A self-gravitating Bose mixture of 10 + 5 particles with masses 1 and 2

In the 3D continuum (ħ = 1), 10 bosons A of mass 1 and 5 bosons B of mass 2 attract through −g/r, with g = 1 for AA, 4 for BB and 2 for AB. Bound the lowest energy E at zero total momentum.

Final and intermediate bounds are rounded outwards (lower ones down, upper ones up). Gaps come from the printed bounds.

1. Sharing the kinetic energy. Give like pairs k = (pᵢ − pⱼ)/2, and unlike ones, with i in A, k = xpᵢ − ypⱼ, where x + y = 1. Each k is conjugate to its pair's separation, so if the kinetic energy is Σ ak², H is a sum of hydrogen atoms, each at least −g²/(4a). Let S and S′ be each species' sum of p², and ±Q its total momentum. Then Σ k² is (10S − Q²)/4 over AA, (5S′ − Q²)/4 over BB, and 5x²S + 10y²S′ + 2xyQ² over AB. Matching the kinetic energy fixes the three a. The best x below comes from a scan.
x = 1/2: (7/45)(10S − Q²)/4 + (1/45)(5S′ − Q²)/4 + (4/45)(5S/4 + 5S′/2 + Q²/2) = S/2 + S′/4,
so E ≥ −(45·1²/(7/45) + 10·4²/(1/45) + 50·2²/(4/45))/4 = −68175/28 ≥ −2435.
x = 2/3: 0.1(10S − Q²)/4 + 0.1(5S′ − Q²)/4 + (9/80)(20S/9 + 10S′/9 + 4Q²/9) = S/2 + S′/4,
so E ≥ −(45·1²/0.1 + 10·4²/0.1 + 50·2²/(9/80))/4 = −17225/18 ≥ −957.
x = 0.74: (1231/19845)(10S − Q²)/4 + (2617/19845)(5S′ − Q²)/4 + (500/3969)(2.738S + 0.676S′ + 0.3848Q²) = S/2 + S′/4,
so E ≥ −(45·1²/(1231/19845) + 10·4²/(2617/19845) + 50·2²/(500/3969))/4 ≥ −882.

2. Local energy. For ψ > 0, E is at least the least Hψ/ψ (Barta). Take a product of e^(−cr) over pairs, with c = μg and μ the reduced mass. Every 1/r cancels, each pair leaves −c²/(2μ), and each angle leaves −w cos θ, with w the product of the corner's two c over its mass. Maximize each triangle's three angles together. With unit vectors eᵢ along the opposite sides, taken round the triangle, Σ wᵢ cos θᵢ = w₁w₂w₃(Σ 1/wᵢ² − |Σ eᵢ/wᵢ|²)/2. Drop the square, unless one 1/w outweighs the other two: then the maximum is on a line, the two larger w less the smallest. Here c = 1/2 for AA, 4 for BB and 4/3 for AB, and the pairs leave −45·(1/4) − 10·8 − 50·(4/3) = −1895/12.
120 triangles AAA: w = 1/4, 1/4, 1/4 give at most 3·(1/4)/2 = 0.375
225 triangles AAB: w = 2/3, 2/3, 8/9 give at most ((8/9)·(2/3)/(2/3) + (8/9)·(2/3)/(2/3) + (2/3)·(2/3)/(8/9))/2 ≤ 1.139
100 triangles ABB: w = 16/9, 8/3, 8/3 give at most ((8/3)·(8/3)/(16/9) + (8/3)·(16/9)/(8/3) + (8/3)·(16/9)/(8/3))/2 ≤ 3.778
Ten triangles BBB: w = 8, 8, 8 give at most 3·8/2 = 12
So E ≥ −1895/12 − 120·0.375 − 225·1.139 − 100·3.778 − 10·12 ≥ −957.

3. Product states. Any state bounds E from above, by −V²/(4T) after the best dilation, where V is its attraction and T its kinetic energy less the centre of mass's. N particles of mass m add N(1/m − 1/20)⟨p²⟩/2 to T. Clouds from e^(−ar) and e^(−br) have ⟨1/r₁₂⟩ = ab(a² + 3ab + b²)/(a + b)³, which is 5a/8 at a = b. For e^(−ar²/2) and e^(−br²/2) it's 2√(ab/(π(a + b))). T is 19/4 of an A's ⟨p²⟩ plus 9/8 of a B's.
With A in e^(−7r) and B in e^(−13r), T = (19/4)·49 + (9/8)·169 = 3383/8 and V = 45·5·7/8 + 40·5·13/8 + 100·7·13·(7² + 3·7·13 + 13²)/20³ ≥ 1080.3. So E ≤ −1080.3²/(4·(3383/8)) ≤ −689.
With A in e^(−r²/2) and B in e^(−3r²/2), T = 1.5·(19/4 + (9/8)·3) = 195/16 and V = (2/√π)(45·√(1/2) + 40·√(3/2) + 100·√(3/4)) ≥ 188.90. So E ≤ −188.90²/(4·(195/16)) ≤ −731.

Result: −882 ≤ E ≤ −731. Relative to the trial state's total binding, 731, the gaps are 233% (shared kinetic energy at x = 1/2), 30.9% (shared kinetic energy at x = 2/3), 20.7% (shared kinetic energy at x = 0.74) and 30.9% (local energy). Alone, each species' energy is at least −N²(N − 1)mg²/16 (Hall–Post), or −225/4 − 200 in all, so mixing gains at least 474.

Second case. 10 bosons A of mass 1 and 5 bosons B of mass 2 attract through −g/r, with g = 1 for AA, 1 for BB and 1 for AB.

1. Sharing the kinetic energy.
x = 1/2: (7/45)(10S − Q²)/4 + (1/45)(5S′ − Q²)/4 + (4/45)(5S/4 + 5S′/2 + Q²/2) = S/2 + S′/4,
so E ≥ −(45·1²/(7/45) + 10·1²/(1/45) + 50·1²/(4/45))/4 = −18225/56 ≥ −325.5.
x = 2/3: 0.1(10S − Q²)/4 + 0.1(5S′ − Q²)/4 + (9/80)(20S/9 + 10S′/9 + 4Q²/9) = S/2 + S′/4,
so E ≥ −(45·1²/0.1 + 10·1²/0.1 + 50·1²/(9/80))/4 = −4475/18 ≥ −248.7.
x = 5/8: (71/605)(10S − Q²)/4 + (49/605)(5S′ − Q²)/4 + (64/605)(125S/64 + 45S′/32 + 15Q²/32) = S/2 + S′/4,
so E ≥ −(45·1²/(71/605) + 10·1²/(49/605) + 50·1²/(64/605))/4 ≥ −244.9.

2. Local energy. Here c = 1/2 for AA, 1 for BB and 2/3 for AB, and the pairs leave −45·(1/4) − 10·(1/2) − 50·(1/3) = −395/12.
120 triangles AAA: w = 1/4, 1/4, 1/4 give at most 3·(1/4)/2 = 0.375
225 triangles AAB: w = 1/3, 1/3, 2/9 give at most ((1/3)·(1/3)/(2/9) + (1/3)·(2/9)/(1/3) + (1/3)·(2/9)/(1/3))/2 ≤ 0.4723
100 triangles ABB: w = 4/9, 1/3, 1/3 give at most ((4/9)·(1/3)/(1/3) + (4/9)·(1/3)/(1/3) + (1/3)·(1/3)/(4/9))/2 ≤ 0.5695
Ten triangles BBB: w = 1/2, 1/2, 1/2 give at most 3·(1/2)/2 = 0.75
So E ≥ −395/12 − 120·0.375 − 225·0.4723 − 100·0.5695 − 10·0.75 ≥ −248.7.

3. Product states. T is 19/4 of an A's ⟨p²⟩ plus 9/8 of a B's.
With A in e^(−5r) and B in e^(−7r), T = (19/4)·25 + (9/8)·49 = 1391/8 and V = 45·5·5/8 + 10·5·7/8 + 50·5·7·(5² + 3·5·7 + 7²)/12³ ≥ 365.65. So E ≤ −365.65²/(4·(1391/8)) ≤ −192.2.
With A in e^(−2r²) and B in e^(−7r²/2), T = 1.5·((19/4)·4 + (9/8)·7) = 645/16 and V = (2/√π)(45·√2 + 10·√(7/2) + 50·√(28/11)) ≥ 182.93. So E ≤ −182.93²/(4·(645/16)) ≤ −207.5.

Result: −244.9 ≤ E ≤ −207.5. Relative to the trial state's total binding, 207.5, the gaps are 56.9% (shared kinetic energy at x = 1/2), 19.9% (shared kinetic energy at x = 2/3), 18.0% (shared kinetic energy at x = 5/8) and 19.9% (local energy). Alone, each species' energy is at least −N²(N − 1)mg²/16 (Hall–Post), or −225/4 − 25/2 in all, so mixing gains at least 138.7.

Third case. 10 bosons A of mass 1 and 5 bosons B of mass 2 attract through −g/r, with g = 2 for AA, 1 for BB and 1 for AB.

1. Sharing the kinetic energy.
x = 1/2: (7/45)(10S − Q²)/4 + (1/45)(5S′ − Q²)/4 + (4/45)(5S/4 + 5S′/2 + Q²/2) = S/2 + S′/4,
so E ≥ −(45·2²/(7/45) + 10·1²/(1/45) + 50·1²/(4/45))/4 = −30375/56 ≥ −542.5.
x = 2/3: 0.1(10S − Q²)/4 + 0.1(5S′ − Q²)/4 + (9/80)(20S/9 + 10S′/9 + 4Q²/9) = S/2 + S′/4,
so E ≥ −(45·2²/0.1 + 10·1²/0.1 + 50·1²/(9/80))/4 = −5275/9 ≥ −586.2.
x = 0.56: (113/810)(10S − Q²)/4 + (41/810)(5S′ − Q²)/4 + (125/1296)(1.568S + 1.936S′ + 0.4928Q²) = S/2 + S′/4,
so E ≥ −(45·2²/(113/810) + 10·1²/(41/810) + 50·1²/(125/1296))/4 ≥ −501.6.

2. Local energy. Here c = 1 for AA, 1 for BB and 2/3 for AB, and the pairs leave −45 − 10·(1/2) − 50·(1/3) = −200/3.
120 triangles AAA: w = 1, 1, 1 give at most 3·1/2 = 1.5
225 triangles AAB: w = 2/3, 2/3, 2/9 give at most 2/3 + 2/3 − 2/9 ≤ 1.112
100 triangles ABB: w = 4/9, 1/3, 1/3 give at most ((4/9)·(1/3)/(1/3) + (4/9)·(1/3)/(1/3) + (1/3)·(1/3)/(4/9))/2 ≤ 0.5695
Ten triangles BBB: w = 1/2, 1/2, 1/2 give at most 3·(1/2)/2 = 0.75
So E ≥ −200/3 − 120·1.5 − 225·1.112 − 100·0.5695 − 10·0.75 = −33679/60 ≥ −561.4.

3. Product states. T is 19/4 of an A's ⟨p²⟩ plus 9/8 of a B's.
With A in e^(−7r) and B in e^(−8r), T = (19/4)·49 + (9/8)·64 = 1219/4 and V = 90·5·7/8 + 10·5·8/8 + 50·7·8·(7² + 3·7·8 + 8²)/15³ ≥ 676.87. So E ≤ −676.87²/(4·(1219/4)) ≤ −375.8.
With A in e^(−2r²) and B in e^(−5r²/2), T = 1.5·((19/4)·4 + (9/8)·5) = 591/16 and V = (2/√π)(90·√2 + 10·√(5/2) + 50·√(20/9)) ≥ 245.56. So E ≤ −245.56²/(4·(591/16)) ≤ −408.1.

Result: −501.6 ≤ E ≤ −408.1. Relative to the trial state's total binding, 408.1, the gaps are 32.9% (shared kinetic energy at x = 1/2), 43.6% (shared kinetic energy at x = 2/3), 22.9% (shared kinetic energy at x = 0.56) and 37.6% (local energy). Alone, each species' energy is at least −N²(N − 1)mg²/16 (Hall–Post), or −225 − 25/2 in all, so mixing gains at least 170.6.